The best order of 7 unequal ions in a linear harmonic trap

7 classical particles move on the x axis: 4 of kind A (charge q = 1, trap energy 1.5x²), 2 of kind B (charge q = 2, trap energy x²) and 1 of kind C (charge q = 4, trap energy 0.5x²). A pair at distance r adds qq′/r. Find the order in the ground state, and enclose its energy E₀.

Bounds, including the cost of other orders, are rounded outwards (lower ones down, upper ones up), and the closest rival's energy down and its slack up. Percentages come from the printed bounds.

Clusters first. Write each trap energy as kx²/2. The k total 17, so Lagrange's identity bounds the trap energy below by Σ_pairs kk′r²/34, and each pair can be minimized alone.
pair | number | energy | best r | minimum
AA | 6 | (9/34)r² + 1/r | 1.236 | 1.2135
AB | 8 | (3/17)r² + 2/r | 1.783 | 1.6827
AC | 4 | (3/34)r² + 4/r | 2.83 | 2.1201
BB | 1 | (2/17)r² + 4/r | 2.571 | 2.3335
BC | 2 | (1/17)r² + 8/r | 4.082 | 2.9400
So E₀ ≥ 37.43. The sum of a triple's three such pair energies has the minimum (certified as below) AAA 4.0616 (×4), AAB 4.8886 (×12), AAC 5.6275 (×6), BAB 5.8492 (×4), BAC 6.7676 (×8), BBC 8.6838 (×1). Each pair lies in 5 triples, and dividing the total by 5 gives E₀ ≥ 38.97. The 35 clusters of 4, divided by 10, give 40.42. The 21 clusters of 5, divided by 10, give 41.78.

In a fixed order each pair energy is convex in x′ − x, so it lies above its tangent at trial positions, a constant force qq′/r². The particles then decouple. With G the net force on one from the others, minimizing kx²/2 − Gx gives E ≥ E_trial − Σ (kx − G)²/(2k) for that whole order. Take BAAAABC at −2.03, −1.01, −0.45, 0.07, 0.61, 1.47, 3.49. For each later particle, a row gives the distance, the pair energy and the force on that particle.
B₁ | 1.02, 1.96078, 1.922 | 1.58, 1.26582, 0.801 | 2.1, 0.95238, 0.454 | 2.64, 0.75758, 0.287 | 3.5, 1.14286, 0.327 | 5.52, 1.44928, 0.263
A₂ | 0.56, 1.78571, 3.189 | 1.08, 0.92593, 0.857 | 1.62, 0.61728, 0.381 | 2.48, 0.80645, 0.325 | 4.5, 0.88889, 0.198
A₃ | 0.52, 1.92308, 3.698 | 1.06, 0.9434, 0.89 | 1.92, 1.04167, 0.543 | 3.94, 1.01523, 0.258
A₄ | 0.54, 1.85185, 3.429 | 1.4, 1.42857, 1.02 | 3.42, 1.16959, 0.342
A₅ | 0.86, 2.32558, 2.704 | 2.88, 1.38889, 0.482
B₆ | 2.02, 3.9604, 1.961
particle | G | kx | slack
B₁ | −4.054 | −4.06 | 9.0×10⁻⁶
A₂ | −3.028 | −3.03 | 6.7×10⁻⁷
A₃ | −1.399 | −1.35 | 0.00040
A₄ | 0.218 | 0.21 | 1.1×10⁻⁵
A₅ | 1.801 | 1.83 | 0.00014
B₆ | 2.958 | 2.94 | 8.1×10⁻⁵
C₇ | 3.504 | 3.49 | 9.8×10⁻⁵
The rows' pair energies sum to 7.5287 + 5.02426 + 4.92338 + 4.45001 + 3.71447 + 3.9604, and the trap adds 14.77125. The minimum for BAAAABC is therefore in [44.3717, 44.3725].

trial for BAAAABC | lower | upper | gap/E₀
equal spacing 0.9 from −2.4, matched to the equilibrium | −30 | 52 | 185%
equilibrium rounded to 0.1 | 43.1 | 44.5 | 3.2%
equilibrium rounded to 0.01 | 44.37174 | 44.37246 | 0.0016%
equilibrium rounded to 0.001 | 44.372273 | 44.372340 | 0.00015%
Measured from the final upper bound, the cluster bounds leave 16%, 12%, 8.9% and 5.8%.

The closest rival, BBAAAAC, taken at −2.37, −1.25, −0.46, 0.07, 0.59, 1.18, 3.12, has the unbalanced forces 0.015, −0.012, −0.018, −0.106, 0.157, −0.049, −0.006, so it can't go below its energy less its slack, 44.943 − 0.007 = 44.936. Certifying all 54 orders (up to reflection) at their equilibria, in interval arithmetic, took 0.1 s. The table has the lowest 14 and the highest two.
rank | order | spacings | E, at least
1 | BAAAABC | 1.02, 0.56, 0.52, 0.54, 0.86, 2.02 | 44.372332
2 | BBAAAAC | 1.12, 0.79, 0.53, 0.53, 0.59, 1.94 | 44.943
3 | BAAABAC | 1.02, 0.55, 0.52, 0.69, 0.70, 1.94 | 46.20
4 | BABAAAC | 1.00, 0.67, 0.68, 0.52, 0.58, 1.94 | 46.40
5 | BAABAAC | 1.01, 0.55, 0.65, 0.65, 0.58, 1.94 | 46.78
6 | ABAAABC | 0.69, 0.74, 0.52, 0.54, 0.86, 2.02 | 47.33
7 | AAAABBC | 0.59, 0.52, 0.51, 0.70, 1.00, 1.99 | 48.42
8 | AABAABC | 0.58, 0.63, 0.67, 0.54, 0.86, 2.02 | 48.67
9 | AAABABC | 0.59, 0.52, 0.64, 0.67, 0.86, 2.01 | 49.01
10 | ABAABAC | 0.68, 0.73, 0.52, 0.69, 0.69, 1.94 | 49.25
11 | ABBAAAC | 0.66, 0.87, 0.67, 0.52, 0.58, 1.95 | 49.70
12 | ABABAAC | 0.67, 0.73, 0.66, 0.65, 0.57, 1.95 | 49.93
13 | AABABAC | 0.57, 0.62, 0.67, 0.70, 0.68, 1.94 | 50.69
14 | BAAAACB | 1.02, 0.55, 0.52, 0.54, 1.13, 1.28 | 51.04
53 | AABBCAA | 0.54, 0.58, 0.79, 1.05, 0.74, 0.54 | 66.78
54 | AABCBAA | 0.54, 0.57, 0.99, 0.99, 0.57, 0.54 | 67.90
The first equilibrium's energy is at most 44.372333. So 44.372332 ≤ E₀ ≤ 44.372333, and the ground state is BAAAABC. Any inequivalent order costs at least 0.57 more, about 1.3% of E₀.